Two qubits with XX coupling, and one mode with bond coupling

With Pauli matrices X, Y, Z and an untruncated oscillator a, in units of a's quantum,
H = 0.5(Z₁ + Z₂) + X₁X₂ + a†a + 0.6X₁X₂(a + a†).
Bound the ground energy E from below, by sums of squares and by constraints on the ground state's moments.

Bounds are rounded outwards (lower ones down, upper ones up). Gaps and percentages come from the printed numbers, unless stated otherwise.

H is real and commutes with Z₁Z₂ and the relabelling (2 → 1, 1 → 2). A Ritz state with up to 8 quanta gives E ≤ −1.66205066, which is S ≈ 0.248 below the uncoupled level at −1.414. Dropping the square A†A with A = 0.6X₁X₂ + a leaves −0.36 + 0.5(Z₁ + Z₂) + X₁X₂, so E ≥ −1.7743, a gap of 0.45 S.

Any other squares A†A may be dropped too, if what remains acts on the qubits alone. Letting A combine a, a† and qubit operators of the same symmetry gives −1.6668, closing 96% of that gap. Further terms in A, the best pair first, with the runners-up in brackets:
X₁X₂a and X₁X₂a†: −1.66262, 99% closed (in their place, the pair with Y₁Y₂a would reach about −1.66262 and that with (Z₁a + Z₂a) −1.66675).

Pruned and rounded, such a certificate is H = R + Σ Qᵢⱼvᵢ†vⱼ, with Q positive semidefinite and given by its lower triangle:
v = (Z₁ + Z₂, X₁X₂, i(X₁Y₂ + Y₁X₂), a, a†),
Q = [0.102; −0.141, 0.558; 0.125, −0.25, 0.172; 0.048, 0.519, −0.063, 0.976; −0.048, 0.081, −0.063, 0, 0.024].
Expanding reproduces H's terms with oscillators, here up to adjoints and relabelling:
X₁X₂a: 0.519 + 0.081 = 0.6
a†a: 0.976 + 0.024 = 1
Z₁a: 0.048 − 0.048 = 0
iX₁Y₂a: 0.063 − 0.063 = 0
What remains is R = −1.13 + 0.5(X₁X₂ + Y₁Y₂) − 0.548Z₁Z₂, whose lowest eigenvalue gives E ≥ −1.678. This short version closes 86% of the first gap.

Allowing every A that is linear in the oscillator is the same as minimizing ⟨H⟩ over moments of degree 2 with all ⟨A†A⟩ ≥ 0, and gives −1.662086. An eigenstate also has ⟨[H, O]⟩ = 0, which that optimum violates. Of the most violated cases, these four gain most, with shares from unrounded bounds:
[H, X₁X₂a²] = −1.2a − 2X₁X₂a² + i(X₁Y₂a² + Y₁X₂a²) has the mean −0.0033. Imposed alone, it closes 3.8% of what is left.
[H, Y₁Y₂a²] = 1.2Z₁Z₂a − i(X₁Y₂a² + Y₁X₂a²) − 2Y₁Y₂a² has the mean 0.0033. Imposed alone, it closes 3.8% of what is left.
[H, Z₁a] = −0.6iY₁X₂ − Z₁a − 2iY₁X₂a − 1.2i(Y₁X₂a² + Y₁X₂a†a) has the mean 0.0017. Imposed alone, it closes 2.1% of what is left.
[H, iX₁Y₂a] = −0.6Z₂ − 2Z₂a + X₁X₂a − Y₁Y₂a − iX₁Y₂a − 1.2(Z₂a² + Z₂a†a) has the mean 0.0017. Imposed alone, it closes under 1% of what is left.
A ground state has ⟨O†[H, O]⟩ ≥ 0 as well, since O cannot lower its energy. One case limits the fourth moment:
O = a²: ⟨1.2X₁X₂a†²a + 2a†²a²⟩ ≤ 0.

In the table O runs over the products whose commutator fits the degree, and ⟨Oᵢ†[H, Oⱼ]⟩ is a positive matrix.
constraints | moments | lower bound | gap/S | time
degree 2: squares | 21 | −1.662086 | 1.4e-4 | 9 ms
and [H, O] | 21 | −1.662067 | 6.6e-5 | 9 ms
and O†[H, O] | 21 | −1.662067 | 6.6e-5 | 30 ms
degree 4: squares alone | 50 | −1.662086 | 1.4e-4 | 20 ms
and O†[H, O] for O = a² | 50 | −1.6620528 | 8.6e-6 | 20 ms
and [H, O] | 50 | −1.6620518 | 4.6e-6 | 20 ms
and O†[H, O] | 50 | −1.66205067* | 4.0e-8 | 60 ms
*Proved, but the solver was too inaccurate to tell whether these constraints give more.
Squares of degree 4 alone gain nothing, as their quartic terms cannot cancel. The solver's residuals are bounded with the ground state's ‖aᵏψ‖ ≤ 0.6ᵏ, which follows from taking those powers for O. Maximizing ⟨H⟩ under the last row's constraints gives E ≤ −1.6620506 with no trial state.

With ⟨H⟩ held below the Ritz bound, the sixth row encloses these moments of the equal mixture of ground states:
moment | first row's optimum (uncertified) | proved
⟨Z₁⟩ | −0.561 | [−0.5609, −0.5608]
⟨X₁X₂⟩ | −0.811 | [−0.8113, −0.8112]
⟨X₁X₂a⟩ | −0.446 | [−0.4461, −0.4460]
⟨a²⟩ | 0.268 | [0.2676, 0.2677]
⟨a†a⟩ | 0.245 | [0.2453, 0.2454]